The first gap of a non-separable three-dimensional optical lattice, without searching the zone

An atom in the infinite continuum has H = −(∂x² + 0.75∂y² + ∂z²) + V, of period 2π in each coordinate, with

V = −C₁ − 1.5 C₂ − 1.5 C₃ − 0.6 C₄ + 1.5 C₅ − 1.5 C₆
C₁ = cos x
C₂ = cos y
C₃ = cos z
C₄ = cos x cos 2y
C₅ = cos x cos y cos z
C₆ = cos x cos 2z

All quantities are dimensionless, and Eₙ(k) is the nth Bloch level. Bound Δ = min E₂(k) − max E₁(k).

Bounds are rounded outwards (lower ones down, upper ones up). Percentages and bounds on Δ come from the printed numbers.

First compare with separable potentials. For factors in [−1, 1], a product falls short of 1 by at most the sum of their shortfalls, and is at most the mean of their squares. Both bounds are exact at the origin:

−1 + cos x + cos 2y ≤ C₄ ≤ 1/2 + (1/4) cos 2x + (1/4) cos 4y
−2 + cos x + cos y + cos z ≤ C₅ ≤ 1/2 + (1/6) cos 2x + (1/6) cos 2y + (1/6) cos 2z
−1 + cos x + cos 2z ≤ C₆ ≤ 1/2 + (1/4) cos 2x + (1/4) cos 4z
V ≥ V₋ = −4.05 + 0.5 cos x − 0.525 cos 2x − 0.15 cos 4y − 0.375 cos 4z
V ≤ V₊ = 2.85 − 3.1 cos x + 0.25 cos 2x − 1.5 cos y − 0.35 cos 2y − 1.5 cos z − 1.25 cos 2z

Their bands are sums of one-dimensional bands, whose edges are periodic or antiperiodic levels. Leaving out the constants:

axis | V₋: band 1 starts above | V₋: band 2 starts above | V₊: band 1 ends below
x | −0.190 | 0.488 | −1.822
y | −0.001 | 0.186 | −0.927
z | −0.005 | 0.245 | −1.179

So E₁ ≤ 2.85 − 1.822 − 0.927 − 1.179 = −1.078 and, exciting along y, E₂ ≥ −4.05 − 0.19 + 0.186 − 0.005 = −4.059. These bounds overlap, so they don't decide whether there is a gap.

Next put walls at x, y, z = ±π. Every Bloch state is allowed by free (Neumann) walls, and every state within hard (Dirichlet) walls obeys any Bloch condition. So at all k, E₂ is at least the second free level N₂, and E₁ at most the first hard level D₁. The box's states separate by parity. Term by term V ≥ −(1×1 + 1.5×1 + 1.5×1 + 0.6×1 + 1.5×1 + 1.5×1) = −7.6, and subdividing the cell proves V ≥ v = −4.61.

The factor cosⁿ(x/2) vanishes on the walls, and has ⟨−∂x²⟩ = n²/(8n − 4) and ⟨cos hx⟩ = n!²/[(n − h)!(n + h)!]. The product with n = 2, 3 and 4 has kinetic energy 1/3 + 27/80 + 4/7, and ⟨C₁⟩ = 2/3, ⟨C₂⟩ = 3/4, ⟨C₃⟩ = 4/5, ⟨C₄⟩ = 1/5, ⟨C₅⟩ = 2/5 and ⟨C₆⟩ = 4/15. So D₁ ≤ −1.669.

N₂ is the least of the second all-even free level and the other parities' lowest ones.

In large bases of sines and cosines, Ritz's method and a Schur complement, with V ≥ −4.61 on the omitted functions, give:

walls | first function | its energy | lowest level | second level
free | 1 | 0 | [−1.847, −1.846] | [−0.797, −0.796]
free | sin(z/2) | 1 | [−0.897, −0.896] | –
free | sin(y/2) | 0.9375 | [−1.03306, −1.03305] | –
free | sin(x/2) | 0.75 | [−0.993, −0.992] | –
free | sin(y/2) sin(z/2) | 1.9375 | [0.847, 0.848] | –
free | sin(x/2) sin(z/2) | 1.75 | [0.211, 0.212] | –
free | sin(x/2) sin(y/2) | 1.6875 | [0.219, 0.220] | –
free | sin(x/2) sin(y/2) sin(z/2) | 2.5 | [1.342, 1.343] | –
hard | cos(x/2) cos(y/2) cos(z/2) | −1.125 | [−1.75730, −1.75729] | –

So N₂ ≥ −1.03306, from the sin(y/2) level, D₁ ≤ −1.75729, and Δ ≥ 0.72423. Conversely, E₂ ≤ −1.03305 at k = (0, 1/2, 0) and E₁ ≥ −1.75730 at (1/2, 1/2, 1/2), so Δ ≤ 0.72425. Reflected in the walls, a box's states are Bloch states, and here the walls lose nothing within the precision. Smaller bases, with at least one function for each level, fall short of that upper bound on Δ as follows.

kinetic energy up to | free functions | N₂ ≥ | D₁ ≤ | Δ ≥ | relative shortfall | time
1 | 13 | −3.85 | −1.12 | −2.73 | 477% | 73 ms
2.5 | 36 | −2.46 | −1.34 | −1.12 | 255% | 0.1 s
5 | 88 | −1.55 | −1.67 | 0.12 | 83% | 47 ms
10 | 213 | −1.053 | −1.752 | 0.699 | 3.5% | 0.2 s
20 | 548 | −1.03320 | −1.75710 | 0.72390 | 0.048% | 0.3 s
40 | 1448 | −1.03306 | −1.75729 | 0.72423 | 0.0028% | 0.6 s

Moving one pair of walls to 0 and 2π gives N₂ ≥ −1.805 and D₁ ≤ −0.975 for x; N₂ ≥ −1.829 and D₁ ≤ −1.017 for y; N₂ ≥ −1.821 and D₁ ≤ −0.879 for z. Each of these fails to separate the bands.